Three-index conditions on a few orbitals: dinitrogen trioxide (N₂O₃) with N1–N2 at 3.3 Å, (8e, 8o)

The model geometry is planar Cs, with these bond lengths in Å: N1–O1 1.16; N1–N2 1.65; N2–O2 1.18; N2–O3 1.18. Angles: O2–N2–N1 112°, O3–N2–N1 114°, O1–N1–N2 109°. Dihedral: O2–N2–N1–O1 0°. From there N1–N2 is set to 3.3 Å, the pieces moving rigidly. H is the Coulomb Hamiltonian of 8 electrons in the 8 natural orbitals of a ¹A′ CASSCF/cc-pVDZ solution, with 15 inner orbitals (14 a′, 1 a″) kept full. This finite model is defined by its integrals in double precision, and its lower bounds say nothing about the continuum.

Orbitals (Cs labels; main atomic weights):
1 (a′): σ(N2–O3); O3 2p 55%, N2 2p 27%
2 (a″): π(N2–O3); O3 2p 69%, N2 2p 24%
3 (a″): π(N1–O1); O1 2p 60%, N1 2p 39%
4 (a′): σ(N1–N2); N1 2p 39%, N2 2p 19%, O2 2p 16%
5 (a′): σ*(N1–N2); N1 2p 39%, N2 2p 18%, O2 2p 16%
6 (a″): π*(N1–O1); N1 2p 60%, O1 2p 38%
7 (a″): π*(N2–O2, N2–O3); N2 2p 49%, O3 2p 29%
8 (a′): σ*(N2–O3); O3 2p 32%, N2 2p 30%, N2 2s 17%

The determinant Φ with occupations |22220000⟩ lies at −333.1001 hartree. E is H's lowest singlet eigenvalue, in millihartree (mEh) from there, and −E will be called the correlation energy. On which orbitals must T1 and T2′ be imposed to mend the DQG lower bound?

Energy bounds are rounded outwards (lower ones down, upper ones up). The gaps and percentages that follow come from the printed numbers.

⟨H⟩ is linear in the one- and two-electron density matrices (the moments), so its minimum under conditions that every state obeys is a lower bound, here certified in interval arithmetic. The minimizing moments are called the optimum. With annihilators a, occupations n = a†a and their total N, ⟨B†B⟩ ≥ 0 for any linear combination B of monomials aa (D), a†a† (Q) or a†a (G). For aaa (T1) or a†aa (T2), the three-electron terms cancel in ⟨B†B + BB†⟩ ≥ 0. T2′ is ⟨B†B + CC†⟩ ≥ 0, where C is of type a†aa and B adds single annihilators to it. The moments are spin-invariant, and obey the sum rules ⟨X(N − 8)⟩ = ⟨XS_z⟩ = 0 for X = 1 or a†a.

Full CI (900 ¹A′ functions) gives a state Ψ with the leading weights |22220000⟩ 0.511, |22202000⟩ 0.401, |22020200⟩ 0.025, |22002200⟩ 0.019, |20220020⟩ 0.012, |20202020⟩ 0.0095 and occupations 1.977, 1.938, 1.907, 1.121, 0.879, 0.093, 0.062, 0.022. With such a weight, Φ may lie well above the Hartree–Fock determinant, which would make relative gaps look smaller. Ψ proves E ≤ −310.111 and is numerically exact, so a lower bound's gap to that is its own slack. DQG gives E ≥ −317.01 in 0.5 s, a gap of 6.899 mEh, or 2.2% of the correlation energy.

Restricted to k orbitals, T1 and T2′ are matrices with one row for each operator, or k(2k² − k + 1) spin-adapted rows. The DQG optimum, with (uncertified) occupations 1.974, 1.927, 1.904, 1.134, 0.869, 0.096, 0.072, 0.024, violates them by over 10⁻⁵ on 8 of the 28 pairs, 48 of the 56 triples and 69 of the 70 quadruples of orbitals. An eigenvalue is the least value of a condition's mean square over B with coefficients of norm 1. Each line below adds the conditions on one of the most violated sets to DQG, or on all sets of a size at once, as separate matrices.
orbitals | rows | lowest eigenvalue | E ≥ | DQG gap closed
{1,7} | 14 | −0.0016 | −316.98 | 0.4%
{2,7} | 14 | −0.00072 | −316.99 | 0.3%
{4,5,6} | 48 | −0.020 | −316.80 | 3.0%
{1,3,6} | 48 | −0.012 | −316.95 | 0.9%
{3,4,5} | 48 | −0.0090 | −316.94 | 1.0%
{3,4,5,6} | 116 | −0.025 | −316.13 | 13%
{4,5,6,7} | 116 | −0.021 | −316.55 | 6.7%
{4,5,6,8} | 116 | −0.021 | −316.76 | 3.6%
{1,4,5,6} | 116 | −0.021 | −316.77 | 3.5%
all pairs | 392 | – | −316.94 | 1.0%
all triples | 2688 | – | −316.00 | 15%
all quadruples | 8120 | – | −314.21 | 41%

Now grow the best of those quadruples, 3 [π(N1–O1)], 4 [σ(N1–N2)], 5 [σ*(N1–N2)] and 6 [π*(N1–O1)], by adding each time the orbital that exposes the lowest eigenvalue. The DQG optimum violates T1 on the set. For B = a₆↑a₅↑a₃↑ (braces are anticommutators), {B†, B} = n₃↑n₅↑n₆↑ + (1−n₃↑)(1−n₅↑)(1−n₆↑) = 1 − n₃↑ − n₅↑ − n₆↑ + n₃↑n₅↑ + n₃↑n₆↑ + n₅↑n₆↑ has the rounded mean 0.000 in Ψ, but −0.005 in that optimum.
The DQG optimum violates T2′ on the set. Take B₁ = a†₆↓a₆↑a₅↑ and B₂ = a†₆↓a₆↑a₄↑.
rounded mean of | Ψ | DQG
{B₁†, B₁} = n₅↑n₆↑(1−n₆↓) + (1−n₅↑)(1−n₆↑)n₆↓ = n₆↓ + n₅↑n₆↑ − n₅↑n₆↓ − n₆↑n₆↓ | 0.000 | 0.001
{B₂†, B₂} = n₄↑n₆↑(1−n₆↓) + (1−n₄↑)(1−n₆↑)n₆↓ | 0.000 | 0.001
{B₁†, B₂} = [n₆↑(1−n₆↓) − (1−n₆↑)n₆↓]a†₅↑a₄↑ = (n₆↑ − n₆↓)a†₅↑a₄↑ | 0.000 | −0.010
In the last column the cross term's size exceeds the Cauchy–Schwarz limit √(0.001×0.001) = 0.001. For B = B₁ + B₂, ⟨B†B + BB†⟩ = 0.001 + 0.001 − 2×0.010 = −0.018, against 0.000 in Ψ. With 116 rows on {3,4,5,6} (0.9 s), E ≥ −316.13: 13% of the DQG gap is closed.

Adding orbital 1, 2, 7 or 8 would expose an eigenvalue of −0.019, −0.0059, −0.0093 or −0.0090, so 1 [σ(N2–O3)] is next. The previous optimum violates T1 on the enlarged set. Take B₁ = a₃↓a₃↑a₁↑ and B₂ = a₆↓a₆↑a₁↑.
rounded mean of | Ψ | optimum
{B₁†, B₁} = n₁↑n₃↑n₃↓ + (1−n₁↑)(1−n₃↑)(1−n₃↓) = 1 − n₁↑ − n₃↑ − n₃↓ + n₁↑n₃↑ + n₁↑n₃↓ + n₃↑n₃↓ | 0.943 | 0.957
{B₂†, B₂} = n₁↑n₆↑n₆↓ + (1−n₁↑)(1−n₆↑)(1−n₆↓) | 0.056 | 0.041
{B₁†, B₂} = [n₁↑ + (1−n₁↑)]a†₃↑a†₃↓a₆↓a₆↑ = a†₃↑a†₃↓a₆↓a₆↑ | −0.208 | −0.209
In the last column the cross term's size exceeds the Cauchy–Schwarz limit √(0.957×0.041) = 0.198. For B = B₁ + 4B₂, ⟨B†B + BB†⟩ = 0.957 + 16×0.041 − 8×0.209 = −0.059, against 0.175 in Ψ.
The previous optimum violates T2′ on the enlarged set. Take B₁ = a†₆↓a₃↓a₁↑ and B₂ = a†₃↑a₆↑a₁↑.
rounded mean of | Ψ | optimum
{B₁†, B₁} = n₁↑n₃↓(1−n₆↓) + (1−n₁↑)(1−n₃↓)n₆↓ = n₆↓ + n₁↑n₃↓ − n₁↑n₆↓ − n₃↓n₆↓ | 0.943 | 0.957
{B₂†, B₂} = n₁↑(1−n₃↑)n₆↑ + (1−n₁↑)n₃↑(1−n₆↑) | 0.056 | 0.041
{B₁†, B₂} = [n₁↑ + (1−n₁↑)]a†₃↑a†₃↓a₆↓a₆↑ = a†₃↑a†₃↓a₆↓a₆↑ | −0.208 | −0.209
In the last column the cross term's size exceeds the Cauchy–Schwarz limit √(0.957×0.041) = 0.198. For B = B₁ + 4B₂, ⟨B†B + BB†⟩ = 0.957 + 16×0.041 − 8×0.209 = −0.059, against 0.175 in Ψ. With 230 rows on {1,3,4,5,6} (0.9 s), E ≥ −316.04: 14% of the DQG gap is closed.

Adding orbital 2, 7 or 8 would expose an eigenvalue of −0.0061, −0.0092 or −0.0061, so 7 [π*(N2–O2, N2–O3)] is next. The previous optimum violates T1 on the enlarged set. Take B₁ = a₇↑a₅↓a₅↑, B₂ = a₇↑a₄↓a₄↑ and B₃ = a₇↑a₅↑a₄↓.
rounded mean of | Ψ | optimum
{B₁†, B₁} = n₅↑n₅↓n₇↑ + (1−n₅↑)(1−n₅↓)(1−n₇↑) = 1 − n₅↑ − n₅↓ − n₇↑ + n₅↑n₅↓ + n₅↑n₇↑ + n₅↓n₇↑ | 0.5544 | 0.5546
{B₂†, B₂} = n₄↑n₄↓n₇↑ + (1−n₄↑)(1−n₄↓)(1−n₇↑) | 0.4408 | 0.4407
{B₃†, B₃} = n₄↓n₅↑n₇↑ + (1−n₄↓)(1−n₅↑)(1−n₇↑) | 0.0015 | 0.0007
{B₁†, B₂} = [n₇↑ + (1−n₇↑)]a†₅↑a†₅↓a₄↓a₄↑ = a†₅↑a†₅↓a₄↓a₄↑ | −0.4929 | −0.4932
{B₁†, B₃} = −[n₅↑n₇↑ − (1−n₅↑)(1−n₇↑)]a†₅↓a₄↓ = (1 − n₅↑ − n₇↑)a†₅↓a₄↓ | −0.0010 | 0.0028
{B₂†, B₃} = −[n₄↓n₇↑ − (1−n₄↓)(1−n₇↑)]a†₄↑a₅↑ = (1 − n₄↓ − n₇↑)a†₄↑a₅↑ | −0.0001 | 0.0027
For B = 5B₁ + 6B₂ − 8B₃, the last column gives ⟨B†B + BB†⟩ = 25×0.5546 + 36×0.4407 + 64×0.0007 − 60×0.4932 − 80×0.0028 − 96×0.0027 = −0.3002, against 0.3404 in Ψ.
The previous optimum violates T2′ on the enlarged set. Take B₁ = a†₇↓a₄↓a₄↑, B₂ = a†₇↓a₅↓a₅↑ and B₃ = a†₇↓a₅↑a₄↓.
rounded mean of | Ψ | optimum
{B₁†, B₁} = n₄↑n₄↓(1−n₇↓) + (1−n₄↑)(1−n₄↓)n₇↓ = n₇↓ + n₄↑n₄↓ − n₄↑n₇↓ − n₄↓n₇↓ | 0.5545 | 0.5558
{B₂†, B₂} = n₅↑n₅↓(1−n₇↓) + (1−n₅↑)(1−n₅↓)n₇↓ | 0.4407 | 0.4416
{B₃†, B₃} = n₄↓n₅↑(1−n₇↓) + (1−n₄↓)(1−n₅↑)n₇↓ | 0.0014 | 0.0017
{B₁†, B₂} = [(1−n₇↓) + n₇↓]a†₄↑a†₄↓a₅↓a₅↑ = a†₄↑a†₄↓a₅↓a₅↑ | −0.4929 | −0.4932
{B₁†, B₃} = −[n₄↓(1−n₇↓) − (1−n₄↓)n₇↓]a†₄↑a₅↑ = −(n₄↓ − n₇↓)a†₄↑a₅↑ | −0.0001 | −0.0035
{B₂†, B₃} = −[n₅↑(1−n₇↓) − (1−n₅↑)n₇↓]a†₅↓a₄↓ = −(n₅↑ − n₇↓)a†₅↓a₄↓ | −0.0009 | −0.0034
For B = 5B₁ + 6B₂ + 8B₃, the last column gives ⟨B†B + BB†⟩ = 25×0.5558 + 36×0.4416 + 64×0.0017 − 60×0.4932 − 80×0.0035 − 96×0.0034 = −0.2970, against 0.1489 in Ψ. With 402 rows on {1,3,4,5,6,7} (1.3 s), E ≥ −315.63: 20% of the DQG gap is closed.

Adding orbital 2 or 8 would expose an eigenvalue of −0.013 or −0.0062, so 2 [π(N2–O3)] is next. With 644 rows on {1,2,3,4,5,6,7} (3.5 s), E ≥ −313.83: 46% of the DQG gap is closed.

Orbital 8 [σ*(N2–O3)] comes last. With 968 rows on {1,2,3,4,5,6,7,8} (7.9 s), E ≥ −310.504: 94% of the DQG gap is closed, and 0.393 mEh (0.13% of the correlation energy) is left.

Leaving one orbital out loses part of the full gain, from DQG to T1 and T2′ on all orbitals:
orbital | occupation in Ψ | E ≥ | share of the full gain lost
1 [σ(N2–O3)] | 1.977 | −314.32 | 59%
2 [π(N2–O3)] | 1.938 | −314.35 | 59%
3 [π(N1–O1)] | 1.907 | −311.243 | 11%
4 [σ(N1–N2)] | 1.121 | −315.49 | 77%
5 [σ*(N1–N2)] | 0.879 | −315.43 | 76%
6 [π*(N1–O1)] | 0.093 | −311.288 | 12%
7 [π*(N2–O2, N2–O3)] | 0.062 | −314.26 | 58%
8 [σ*(N2–O3)] | 0.022 | −313.83 | 51%